Two-electron density-matrix bounds for the cyanate ion (NCO⁻), (16e, 12o)

The model geometry is linear, with these bond lengths in Å: C–O 1.22; C–N 1.19. H is the Coulomb Hamiltonian of 16 electrons in the 12 natural orbitals of a ¹A₁ CASSCF/def2-SVP solution, with 3 inner orbitals (3 a₁) kept full. This finite model is defined by its integrals in double precision, and its lower bounds say nothing about the continuum.

Orbitals (C2v labels; main atomic weights):
1 (a₁): σ on O; O 2s 83%
2 (a₁): σ on N; N 2s 77%, N 2p 10%
3 (b₁), 4 (b₂): π(C–O); O 2p 67%, C 2p 30%
5 (a₁): σ(C–O, C–N); N 2p 41%, C 2s 34%
6 (a₁): σ(C–O, C–N); O 2p 44%, C 2p 32%
7 (b₁), 8 (b₂): mixed π; N 2p 62%, O 2p 20%
9 (b₁), 10 (b₂): π*(C–O, C–N); C 2p 52%, N 2p 33%
11 (a₁): σ*(C–O, C–N); C 2s 54%, O 2p 17%
12 (a₁): σ*(C–O, C–N); C 2p 42%, N 2p 16%, N 2s 15%, non-valence 10%

The determinant Φ with occupations |222222220000⟩ lies at −167.0559 hartree. E is H's lowest singlet eigenvalue, in millihartree (mEh) from there, and −E will be called the correlation energy. How closely does each positivity condition bound E, and what does it forbid?

Energy bounds are rounded outwards (lower ones down, upper ones up). The gaps and percentages that follow come from the printed numbers, and are rounded down where marked ≥.

⟨H⟩ is linear in the one- and two-electron density matrices (the moments), so its minimum under conditions that every state obeys is a lower bound, here certified in interval arithmetic. The minimizing moments are called the optimum. With annihilators a, occupations n = a†a and their total N, ⟨B†B⟩ ≥ 0 for any linear combination B of monomials aa (D), a†a† (Q) or a†a (G). For aaa (T1) or a†aa (T2), the three-electron terms cancel in ⟨B†B + BB†⟩ ≥ 0. The moments are spin-invariant, and obey the sum rules ⟨X(N − 16)⟩ = ⟨XS_z⟩ = 0 for X = 1 or a†a. So the 16 electrons form 36 singlet and 84 triplet pairs, and the 8 holes 10 and 18. The 1,599 distinct moments fill blocks of these sizes.
operators | A₁ | A₂ | B₁ | B₂
D, Q, spin 0 | 33 | 9 | 18 | 18
D, Q, spin 1 | 21 | 9 | 18 | 18
G, spin 0 | 54 | 18 | 36 | 36
G, spin 1 | 54 | 18 | 36 | 36
T1, spin 1/2 | 178 | 108 | 143 | 143
T1, spin 3/2 | 56 | 54 | 55 | 55
T2, spin 1/2 | 540 | 324 | 432 | 432
T2, spin 3/2 | 234 | 162 | 198 | 198

H couples Φ by V = 217 mEh to a function with occupations |222222111100⟩ that lies Δ = 1199 above it, so those two alone reach about Δ/2 − √(V² + Δ²/4) = −38. Full CI (18,153 ¹A₁ functions) gives a state Ψ with the leading weights |222222220000⟩ 0.918, |222222111100⟩ 0.016, |222222022000⟩ 0.0090, |222222200200⟩ 0.0090, |221122221100⟩ 0.0037, |222221121010⟩ 0.0033 and occupations 1.999, 1.997, 1.983, 1.983, 1.983, 1.975, 1.954, 1.954, 0.063, 0.063, 0.031, 0.013. Ψ proves E ≤ −168.111 and is numerically exact, so a lower bound's gap to that is its own slack. Among cheaper upper bounds, CISD (173 functions) gives −152.1, CISDT (1,093 functions) gives −159.3 and CISDTQ (4,305 functions) gives −167.39.

In the ladder, Pauli caps each spin orbital at one electron. An eigenvalue is the least value of a condition's mean square over B with coefficients of norm 1, and the last column has those below −10⁻⁵ of the next two conditions, at each optimum.
conditions | E ≥ | gap | gap over −E | seconds | eigenvalues
D | −31730 | 31561.889 | 18774% | 1.5 | Q −6.9, G −55
D+Pauli | −24540 | 24371.889 | 14497% | 1.5 | Q −1.0, G −14
DQ | −1190 | 1021.889 | 608% | 1.2 | G −1.8, T1 −0.41
DG | −226.7 | 58.589 | 35% | 1.9 | Q −0.075, T1 −0.068
DQG | −187.38 | 19.269 | 11% | 2.1 | T1 −0.0033, T2 −0.0069
DQG+T1 | −182.68 | 14.569 | 8.7% | 5.3 | T2 −0.0060
DQG+T2 | −169.154 | 1.043 | 0.62% | 49 | –
DQG+T1+T2 | −169.154 | 1.043 | 0.62% | 55 | –

D alone lets orbital 1 [σ on O] hold 5.69 electrons, and Pauli closes 23% of the D gap.

The D+Pauli optimum violates Q, for example on orbital 1 [σ on O]. For B = a†₁↑a†₁↓, B†B = (1−n₁↑)(1−n₁↓) = 1 − n₁↑ − n₁↓ + n₁↑n₁↓ has the rounded mean 0.000 in Ψ, but −0.998 in that optimum. In all, Q closes 96% of the D+Pauli gap. Imposing this inequality alone gives E ≥ −23840, or 3.0% of the gain from Q.

The DQ optimum violates G, for example on orbitals 2 [σ on N] and 11, 12 [σ*(C–O, C–N)]. Take B₁ = a†₂↑a₁₂↓ and B₂ = a†₂↑a₁₁↓.
rounded mean of | Ψ | DQ
B₁†B₁ = (1−n₂↑)n₁₂↓ = n₁₂↓ − n₂↑n₁₂↓ | 0.000 | −0.022
B₂†B₂ = (1−n₂↑)n₁₁↓ = n₁₁↓ − n₂↑n₁₁↓ | 0.000 | −0.057
B₁†B₂ = (1 − n₂↑)a†₁₂↓a₁₁↓ | 0.000 | −0.160
The last column's −0.057 for B₂ is already impossible, and the cross term makes it worse. For B = B₁ + B₂, ⟨B†B⟩ = −0.022 − 0.057 − 2×0.160 = −0.399, against 0.000 in Ψ. In all, G closes 98% of the DQ gap. Imposing this 2×2 block alone gives E ≥ −1182, or 0.8% of the gain from G. All of G on these 3 orbitals gives E ≥ −1181, or 0.9% of that gain.

The DG optimum violates Q, for example on orbitals 7, 8 [mixed π]. For B = a†₇↑a†₈↑, B†B = (1−n₇↑)(1−n₈↑) = 1 − n₇↑ − n₈↑ + n₇↑n₈↑ has the mean 0.004 in Ψ, but −0.008 in that optimum. In all, Q closes 67% of the DG gap. Imposing this inequality alone gives E ≥ −226.3, or 1.0% of the gain from Q. All of Q on these 2 orbitals gives E ≥ −226.3, or 1.0% of that gain.

The DQG optimum violates T1, for example on orbitals 6 [σ(C–O, C–N)] and 11, 12 [σ*(C–O, C–N)]. For B = a₁₂↑a₁₁↑a₆↑ (braces are anticommutators), {B†, B} = n₆↑n₁₁↑n₁₂↑ + (1−n₆↑)(1−n₁₁↑)(1−n₁₂↑) = 1 − n₆↑ − n₁₁↑ − n₁₂↑ + n₆↑n₁₁↑ + n₆↑n₁₂↑ + n₁₁↑n₁₂↑ has the mean 0.0002 in Ψ, but −0.0017 in that optimum. In all, T1 closes 24% of the DQG gap. Imposing this inequality alone gives E ≥ −187.02, or 7.7% of the gain from T1. All of T1 on these 3 orbitals gives E ≥ −187.02, or 7.7% of that gain.

The DQG optimum violates T2, for example on orbitals 6 [σ(C–O, C–N)] and 11, 12 [σ*(C–O, C–N)]. Take B₁ = a†₆↓a₁₂↑a₁₁↑ and B₂ = a†₁₁↓a₁₂↑a₆↑.
rounded mean of | Ψ | DQG
{B₁†, B₁} = (1−n₆↓)n₁₁↑n₁₂↑ + n₆↓(1−n₁₁↑)(1−n₁₂↑) = n₆↓ − n₆↓n₁₁↑ − n₆↓n₁₂↑ + n₁₁↑n₁₂↑ | 0.9699 | 0.9714
{B₂†, B₂} = n₆↑(1−n₁₁↓)n₁₂↑ + (1−n₆↑)n₁₁↓(1−n₁₂↑) | 0.0039 | 0.0024
{B₁†, B₂} = −[n₁₂↑ + (1−n₁₂↑)]a†₁₁↑a†₁₁↓a₆↓a₆↑ = −a†₁₁↑a†₁₁↓a₆↓a₆↑ | 0.0421 | 0.0545
In the last column the cross term's size exceeds the Cauchy–Schwarz limit √(0.9714×0.0024) = 0.0483. For B = B₁ − 14B₂, ⟨B†B + BB†⟩ = 0.9714 + 196×0.0024 − 28×0.0545 = −0.0842, against 0.5555 in Ψ. In all, T2 closes 95% of the DQG gap. Imposing this 2×2 block alone gives E ≥ −187.36, or 0.1% of the gain from T2. All of T2 on these 3 orbitals gives E ≥ −187.16, or 1.2% of that gain.

The DQG+T1 optimum violates T2, for example on orbitals 2 [σ on N] and 9 [π*(C–O, C–N)]. For B = a†₂↓a₉↑a₂↑, {B†, B} = n₂↑(1−n₂↓)n₉↑ + (1−n₂↑)n₂↓(1−n₉↑) = n₂↓ − n₂↑n₂↓ + n₂↑n₉↑ − n₂↓n₉↑ has the mean 0.00037 in Ψ, but −0.00012 in that optimum. In all, T2 closes 93% of the DQG+T1 gap. Imposing this inequality alone gains next to nothing. All of T2 on these 2 orbitals gains next to nothing.

The optima's moments, here and above, are uncertified. In this selection, n with no arrow counts both spins, and S is an orbital's spin.
rounded mean of | Ψ | DQG+T1+T2 | DQG+T1 | DQG | DQ
n₁ | 1.999 | 1.999 | 1.998 | 1.999 | 1.979
n₂ | 1.997 | 1.997 | 1.995 | 1.996 | 1.714
n₃, n₄ | 1.983 | 1.983 | 1.979 | 1.979 | 1.669
n₅ | 1.983 | 1.982 | 1.980 | 1.978 | 1.697
n₆ | 1.975 | 1.975 | 1.975 | 1.974 | 1.521
n₇, n₈ | 1.954 | 1.953 | 1.948 | 1.946 | 1.520
n₉, n₁₀ | 0.063 | 0.065 | 0.073 | 0.075 | 0.703
n₁₁ | 0.031 | 0.032 | 0.037 | 0.038 | 0.994
n₁₂ | 0.013 | 0.014 | 0.015 | 0.016 | 0.312
a†₉↑a†₉↓a₇↓a₇↑ | −0.096 | −0.097 | −0.105 | −0.107 | −0.354
a†₉↑a†₉↓a₃↓a₃↑ | −0.045 | −0.045 | −0.055 | −0.053 | −0.101
a†₁₁↑a†₁₁↓a₆↓a₆↑ | −0.042 | −0.043 | −0.049 | −0.054 | −0.143
S₇·S₉ | −0.016 | −0.016 | −0.016 | −0.016 | 0.048
S₆·S₁₁ | −0.008 | −0.008 | −0.008 | −0.008 | −0.034

So −169.154 ≤ E ≤ −168.111. CISD provably holds at least 152.1/187.38 ≥ 81.1% of the correlation energy by DQG, and 152.1/169.154 ≥ 89.9% by DQG+T1+T2.